A one-dimensional cluster A₃BC with contact forces

The real line holds three bosons A of mass 1, one particle B of mass 5 and one particle C of mass 1. H = Σpᵢ²/2mᵢ + Σgᵢⱼδ(xᵢ − xⱼ) over ten pairs (ħ = 1), where g(AA) = 2, g(AB) = −4, g(AC) = −1 and g(BC) = 0. Is A₃BC stable, and where is the bottom E of its spectrum?

Decimal bounds, including those on the margin of stability, are rounded outwards (lower ones down, upper ones up). Percentages come from the printed bounds.

A pair of reduced mass μ has the cusp exp(−κ|x|), with κ = −μg: κ(AA) = −2 × 1/2 = −1, κ(AB) = 4 × 5/6 = 10/3, κ(AC) = 1 × 1/2 = 1/2 and κ(BC) = 0 × 5/6 = 0. So AB is bound at −½ × 10/3 × 4 = −20/3 and AC is bound at −½ × 1/2 × 1 = −1/4.

Hall–Post: the internal kinetic energy is the sum of the pairs' relative ones with weights (mᵢ + mⱼ)/9, and each weight divides that pair's energy. Dropping the AA repulsion leaves E ≥ −3 × (20/3)/(2/3) − 3 × (1/4)/(2/9) = −267/8 = −33.3750.

Barta: E is at least the least Hψ/ψ of any positive ψ. The product ψ of the ten cusps cancels every δ, and decays in each gap at the rate a = Σκ of the pairs spanning it. With vᵢ = −∂ᵢ ln ψ/mᵢ, the ten orderings up to reflection have
ordering | a | v | Hψ/ψ = −Σ½mv² | probability, rounded to sum to 1
AAABC | 11/6, 17/3, 23/2, 3/2 | −11/6, −23/6, −35/6, 2, 3/2 | −223/6 | 0.0418
AAACB | 11/6, 17/3, 23/2, 10 | −11/6, −23/6, −35/6, 3/2, 2 | −223/6 | 0.0063
AABAC | 11/6, 17/3, 7/3, 3/2 | −11/6, −23/6, 2/3, 5/6, 3/2 | −209/18 | 0.2062
AABCA | 11/6, 17/3, 7/3, 11/6 | −11/6, −23/6, 2/3, 1/2, 11/6 | −215/18 | 0.1688
AACAB | 11/6, 17/3, 31/6, 10 | −11/6, −23/6, 1/2, −29/6, 2 | −185/6 | 0.0140
AACBA | 11/6, 17/3, 31/6, 11/6 | −11/6, −23/6, 1/2, 2/3, 11/6 | −215/18 | 0.0762
ABAAC | 11/6, 31/6, 7/3, 3/2 | −11/6, −2/3, 17/6, 5/6, 3/2 | −149/18 | 0.2262
ABACA | 11/6, 31/6, 7/3, 11/6 | −11/6, −2/3, 17/6, 1/2, 11/6 | −155/18 | 0.1851
ACAAB | 11/6, 7/3, 31/6, 10 | −11/6, −1/2, −17/6, −29/6, 2 | −55/2 | 0.0339
BAAAC | 10, 31/6, 7/3, 3/2 | −2, 29/6, 17/6, 5/6, 3/2 | −163/6 | 0.0415
The least value, in AAABC and AAACB, proves E ≥ −223/6 ≥ −37.1667. The probabilities go as 1/Πa, and averaging with their unrounded values gives E ≤ −13.0661.

The v need not be a gradient. Squaring ∂ᵢ + mᵢvᵢ proves E ≥ −max Σ½mv² whenever the separation speeds of two neighbours, before and after their exchange, add up to at least −2g: −4 for AA, 8 for AB, 2 for AC and 0 for BC. The optimum rounds to this, with v reversed and negated in mirror images.
ordering | v | Σ½mv²
AAABC | −0.22, −2.22, −4.22, 1.14, 0.94 | 15.0834
AAACB | −0.22, −2.22, −4.22, 0.94, 1.14 | 15.0834
AABAC | −1.83, −3.83, 0.15, 2.79, 2.08 | 15.1204
AABCA | −1.98, −3.98, 0.54, 0.27, 2.98 | 15.08605
AACAB | −0.81, −2.81, −0.2, −3.36, 1.44 | 15.1249
AACBA | −1.72, −3.72, 0.09, 0.36, 3.56 | 15.06325
ABAAC | −3.35, −0.66, 3.36, 1.36, 1.9 | 15.07485
ABACA | −3.52, −0.59, 2.89, 1.08, 2.54 | 15.0505
ACAAB | −1.66, −0.93, −1.54, −3.54, 1.53 | 15.1141
BAAAC | −1.39, 3.92, 1.92, −0.08, 1.19 | 15.0679
In AABAC, for instance, AA has 2 × (−2) = −4, AB has 3.98 + 4.02 = 8 with ABAAC, BA has 2.64 + 5.36 = 8 with AAABC and AC has −0.71 + 2.71 = 2 with AABCA. Hence E ≥ −15.1249.

For an upper bound, let the rate in a gap depend freely on the two groups that it separates: a = 2.4 for A–A₂BC, 9.2 for B–A₃C, 1.7 for C–A₃B, 5.9 for A₂–ABC, 5.8 for AB–A₂C, 3.2 for AC–A₂B and 10 for BC–A₃.
ordering | probability, rounded to sum to 1 | v | Σ½mv² | contacts Σga
AAABC | 0.0671 | −2.4, −3.5, −4.1, 1.66, 1.7 | 25.74 | 4.8 + 11.8 − 40 = −23.4
AAACB | 0.0124 | −2.4, −3.5, −4.1, 0.8, 1.84 | 26.19 | 4.8 + 11.8 − 10 = 6.6
AABAC | 0.2096 | −2.4, −3.5, 0.54, 1.5, 1.7 | 12.30 | 4.8 − 23.6 − 12.8 − 1.7 = −33.3
AABCA | 0.1484 | −2.4, −3.5, 0.54, 0.8, 2.4 | 12.93 | 4.8 − 23.6 − 2.4 = −21.2
AACAB | 0.0214 | −2.4, −3.5, 0.1, −3.4, 1.84 | 23.25 | 4.8 − 5.9 − 5.8 − 36.8 = −43.7
AACBA | 0.0819 | −2.4, −3.5, 0.1, 0.68, 2.4 | 13.05 | 4.8 − 5.9 − 9.6 = −10.7
ABAAC | 0.2132 | −2.4, −0.68, 2.6, 1.5, 1.7 | 9.986 | −9.6 − 23.2 + 6.4 − 1.7 = −28.1
ABACA | 0.1510 | −2.4, −0.68, 2.6, 0.8, 2.4 | 10.62 | −9.6 − 23.2 − 3.2 − 2.4 = −38.4
ACAAB | 0.0394 | −2.4, −0.8, −2.6, −3.4, 1.84 | 20.82 | −2.4 − 3.2 + 11.6 − 36.8 = −30.8
BAAAC | 0.0556 | −1.84, 3.4, 2.6, 1.5, 1.7 | 20.19 | −36.8 + 11.6 + 6.4 − 1.7 = −20.5
The unrounded entries give E ≤ −13.7763, and sums of 3, 8 and 24 such functions, with identical particles told apart and then symmetrized, give −13.8638, −14.1286 and −14.1991 (2.4 s).

Against E ≤ −14.1991, relative gaps are 135% for Hall–Post, 162% for Barta and 6.2% for the unrounded v, whose bound is −15.0859 (20 ms). Dropping the AA repulsion lowers that to −22.635. Uncertified, the optimum's multipliers (and the trial state) give probability 0.186 (0.207) to AABAC, 0.158 (0.185) to ABAAC and 0.119 (0.148) to ABACA, the trial state's three likeliest orderings, while ⟨δ⟩ is 0.75 (0.99) for AA, 2.64 (2.60) for AB, 1.00 (1.03) for AC and 1.10 (1.17) for BC.

The same bound on the fragments gives thresholds of at least −13.3920 for C + A₃B, at least −11.9513 for A + A₂BC, at least −11.0782 for AC + A₂B, at least −7.1112 for AB + A₂C, at least −7.0788 for A₂ + ABC, at least −0.5736 for B + A₃C and 0 for BC + A₃. So A₃BC is stable, by at least 0.8071, or about 5.7% of |E|.